Ising model on the two-sublattice bcc lattice, with J₁, J₂, W and h

The infinite two-sublattice bcc lattice consists of the integer points (x, y, z) with all three coordinates even (type A) or all odd (type B), with metric R² = x² + y² + z². Each site has a spin σ = ±1, and H = Σ J σᵢσⱼ + Σ W σᵢσⱼσₖ − Σ h σᵢ, counting each pair once, with couplings labelled by symmetry class. W acts on every image of the triangle (0,0,0), (−1,1,1), (1,1,1) (6 per site).

class | R² | example | pairs per site
1 | 3 | (0,0,0) to (1,1,1), A–B | 4
2 | 4 | (0,0,0) to (2,0,0), A–A | 3/2

Bound the ground-state energy per site, E₀, for (J₁, J₂, W, h) = (4, 4, −1, 17), (3, 1, 1, 25) and (−10, −4, 3, 3).

With spatial averages M = ⟨σ⟩, C = ⟨σᵢσⱼ⟩ and T = ⟨σᵢσⱼσₖ⟩, the energy per site is E = 4J₁C₁ + (3/2)J₂C₂ + 6WT − (1/2)hM_A − (1/2)hM_B. An inequality that holds in every state of a small cluster can be averaged over all the cluster's symmetry images. That makes it a linear constraint on these moments in any configuration, periodic or not. Below, a, b, c, … are the values on a cluster's sites, in order, and brackets give the classes of their pairs. Each step adds a constraint that the last optimum violates, and minimizes E again. The steps were picked from a wider search, with the final certificate known.

For (4, 4, −1, 17), E = −(17/2)M_A − (17/2)M_B + 16C₁ + 6C₂ − 6T. Term by term, E ≥ −45 at the moments (M_A, M_B, C₁, C₂, T) = (1, 1, −1, −1, 1).
On the pair a (0,0,0), b (1,1,1) [types AB; in class 1], L₁ = ⟨(1−a)(1−b)⟩ = 1 − M_A − M_B + C₁ ≥ 0. It was −2 at the last optimum; now linear programming gives E ≥ −28 at (1, −1, −1, −1, 1).
On (0,0,0), (2,0,0) [types AA; in class 2], L₂ = ⟨(1−a)(1−b)⟩ = 1 − 2M_A + C₂ ≥ 0. It was −2, but (0, 0, −1, −1, 1) still reaches −28.
On the triangle a (0,0,0), b (2,0,0), c (1,1,1) [types AAB; ac, bc in class 1; ab in 2], ⟨(a+b+c)²⟩ = 3 + 4C₁ + 2C₂ ≥ 1, as the sum is odd, so L₃ = 1 + 2C₁ + C₂ ≥ 0. It was −2; now E ≥ −41/2 at (0, 1, 0, −1, 1).
On (0,0,0), (−1,1,1), (1,1,1) [types ABB], add these lines, whose means follow the arrows:
  −(b + c) → −2M_B
  ab + ac → 2C₁
  −2abc → −2T
Over 2³ states the least sum is −2, so L₄ = 1 − M_B + C₁ − T ≥ 0. It was −1; now E ≥ −16 at (1, −1, −1, 1, 1).
The certificate is E + 16 = 4L₁ + (9/4)L₂ + (15/4)L₃ + (9/2)L₄ + (3/2)(1 − T), in which no term is negative. From above, a search of periodic cells suggests σ = +1 on type A and σ = −1 on type B. Per cell 8 of 8 and 0 of 3 pairs are antiparallel, which matches the optimum, so E₀ = −16.
Relative to the ordering energy (a uniformly random configuration’s energy minus this one’s), 16, the gap went 181%, 75%, 75%, 28%, 0, and dropping one constraint reopens it to 31% (L₁), 28% (L₂), 38% (L₃) or 28% (L₄). For general couplings the multipliers are 4J₁ − 3J₂ on L₁, (6J₂ + h − 8J₁)/4 on L₂, (8J₁ − h)/4 on L₃, (6J₂ + h − 8J₁)/2 on L₄ and (8J₁ − 6J₂ − 12W − h)/2 on (1 − T). Varying h alone, the proof holds for 8 ≤ h ≤ 20. Above 20 the structure is beaten by σ = −1 only where x + y + z ≡ 0 mod 4 (4-site cell), with moments (0, 1, 0, −1, 0).

For (3, 1, 1, 25), E = −(25/2)M_A − (25/2)M_B + 12C₁ + (3/2)C₂ + 6T. With L₁ to L₄, E ≥ −20 at (0, 1, 0, −1, −1).
On the sites of L₄, add:
  −(b + c) → −2M_B
  −(ab + ac) → −2C₁
  2abc → 2T
Over 2³ states the least sum is −2, so L₅ = 1 − M_B − C₁ + T ≥ 0. It was −1; now E ≥ −113/6 at (1/3, 1/3, −1/3, −1/3, −1).
On the tetrahedron a (0,0,0), b (2,0,0), c (1,−1,1), d (1,1,1) [types AABB], add:
  ab → C₂
  acd + bcd → 2T
Over 2⁴ states the least sum is −1, so L₆ = 1 + C₂ + 2T ≥ 0. It was −4/3; now E ≥ −17 at (1, 0, 0, 1, −1).
The certificate is E + 17 = (49/4)L₁ + (1/8)L₂ + (1/4)L₅ + (11/8)L₆ + 3(1 + T). Take σ = −1 only where x + y + z ≡ 1 mod 4 (4-site cell). Per cell 8 of 16 and 0 of 6 pairs are antiparallel, which matches the optimum, so E₀ = −17.
Relative to the ordering energy, 17, the gap went 18%, 11%, 0, and dropping one constraint reopens it to 144% (L₁), 2.9% (L₅) or 11% (L₆). Dropping just L₂ costs nothing. The simpler choice of σ = −1 on type A and σ = +1 on type B has moments (−1, 1, −1, 1, −1), so the certificate's nonzero term is L₂ = 4, and it lies (1/8)·4 = 1/2 above the lower bound.

For (−10, −4, 3, 3), E = −(3/2)M_A − (3/2)M_B − 40C₁ − 6C₂ + 18T. With L₁ to L₆, E ≥ −64 at (1, −1, 1, 1, −1).
On the sites of L₁, L₇ = ⟨(1−a)(1+b)⟩ = 1 − M_A + M_B − C₁ ≥ 0. It was −2; now E ≥ −61 at (−1, −1, 1, 1, −1).
The certificate is E + 61 = 3L₅ + (3/2)L₇ + (71/2)(1 − C₁) + 6(1 − C₂) + 15(1 + T). Take σ = −1 everywhere. Per cell 0 of 8 and 0 of 3 pairs are antiparallel, which matches the optimum, so E₀ = −61.
Relative to the ordering energy, 61, the gap went 4.9%, 0, and dropping one constraint reopens it to 9.8% (L₅) or 4.9% (L₇). As M_A = −1 − L₅ − L₇ + 2(1 − C₁) + (1 + T), and M_A ≥ −1 always, any configuration within ε of E₀ has −1 ≤ M_A ≤ −1 + (1/15)ε.

The searches whose results were kept took 1 s.